Ground state of 24 particles with the Coulomb repulsion 1/r on a sphere under gravity

24 identical classical particles lie on the sphere ρ² + z² = 1, each with the energy U = (1 + z) (ρ is the distance from the z axis). Each of the 276 pairs adds v = 1/r, with r the straight-line distance. Enclose the lowest energy E₀ over all configurations.

Bounds are rounded outwards (lower ones down, upper ones up). Gaps come from the printed bounds, and shares of the gap are rounded so that they add up.

The tangent in r² at r = 1.44 gives v ≥ 1.0416 − 0.16745r² (rounded outwards). All points lie in a ball of squared radius 1, so Σ_pairs r² ≤ 576, while U ≥ 0, and E₀ ≥ 191.0.

The best of 600 numerical descents (point group C4), with its particles grouped by place on the meridian, and with distances and energies from the unrounded positions:
particles | ρ | z | azimuths φ (°) | nearest r | ΣU | Σv within
4 | 0.548 | 0.837 | 0 90 180 270 | 0.775 | 7.346 | 6.987
4 | 0.931 | 0.364 | 44 134 224 314 | 0.721 | 5.457 | 4.111
4 | 0.985 | 0.173 | 87 177 267 357 | 0.711 | 4.693 | 3.887
4 | 0.945 | −0.328 | 32 122 212 302 | 0.693 | 2.687 | 4.053
4 | 0.866 | −0.5 | 75 165 255 345 | 0.693 | 2.000 | 4.421
4 | 0.474 | −0.881 | 29 119 209 299 | 0.67 | 0.478 | 8.078
Pairs between rows add 192.480. The total, verified and rounded up, gives E₀ ≤ 246.68.

Let K(x, x′) = Σ_m K_m(s, s′) cos m(φ − φ′), s being the place on the meridian. If each K_m is a positive semidefinite form in a few functions of s, then Σ_ij K, with i = j included, is a sum of squares. Subtracting it and sharing the one-body terms among the pairs gives E₀ ≥ 276 min [v − 2K(x, x′) + W(x) + W(x′)] with W = [U − K(x, x)]/23. With functions adapted to the trial configuration above, a semidefinite program picks K at sampled positions, and the minimum is then bounded rigorously on small cells that cover all positions. Its dual, the relaxed optimum, is a pair distribution that no configuration need have. The table gives its (uncertified) particle count and mean z in zones cut midway between the rows above. Gaps are relative to 24a|v′(a)| = 34.2, with a = 0.702 the median nearest distance.
functions for m = 0, 1, … | relaxed optimum | lower bound | gap | seconds
5 3 2 | 2.58 at 0.88, 3.44 at 0.35, 4.26 at 0.12, 8.03 at −0.19, 2.25 at −0.62, 3.44 at −0.88 | 233.1 | 40% | 4.7
6 4 4 2 1 | 2.9 at 0.81, 4.58 at 0.56, 4.3 at 0.04, 2.94 at −0.17, 6.75 at −0.56, 2.53 at −0.95 | 242.76 | 11% | 7.1
9 6 5 5 3 2 2 | 4.85 at 0.76, 2.36 at 0.44, 5.31 at 0.08, 3.19 at −0.23, 5.07 at −0.6, 3.22 at −0.88 | 246.09 | 1.7% | 6.0
12 9 8 8 7 6 4 3 2 2 | 3.64 at 0.82, 4.54 at 0.44, 3.7 at 0.08, 4.31 at −0.24, 4.06 at −0.58, 3.75 at −0.86 | 246.47 | 0.61% | 8.6
13 12 11 10 9 8 7 6 5 4 3 2 1 | 3.82 at 0.81, 4.05 at 0.45, 4.26 at 0.09, 3.72 at −0.24, 4.2 at −0.55, 3.95 at −0.86 | 246.50 | 0.53% | 11

A harmonic costs nothing on a thin ring where its own sum vanishes. On the trial's first row of 4, the unrounded angles give Σ_ij cos m(φ − φ′) = 0, 0, 0, 16, 0, 0, 0, 16, 0, 0, 0, 16 for m = 1 to 12. Of the best kernel's gap of 0.18 (with shares from unrounded values), 13% is the trial's Σ_ij K, led by m = 4 (8%) and m = 0 (4%). Passing from sampled positions to whole cells loses 28%, and the rest is pairs above the minimum.

The number n of particles with z > cos(9π/32) ≈ 0.634 is 4 in the trial and 3.78 in the best kernel's relaxed optimum. Adding up the table's zones by their means would give 3.82, but the cut runs through a zone. Once n is fixed, pairs with two, one or no particles there can have separate minima. For n = 4 a new kernel gives 6 × 0.89319 + 80 × 0.89316 + 190 × 0.89312 ≥ 246.50. One more kernel is made for n = 0 to 3 together and one for n = 5 to 24 together (39 s in all), and each n takes the best bound from any kernel, the earlier ones included:
n | E, at least
0 to 7 | 246.50
8 to 14 | 246.51
15 to 20 | 246.52
21 to 24 | 246.53
No value of n is ruled out. In all, 246.50 ≤ E₀ ≤ 246.68, a gap of 0.53% against the tangent's 163%.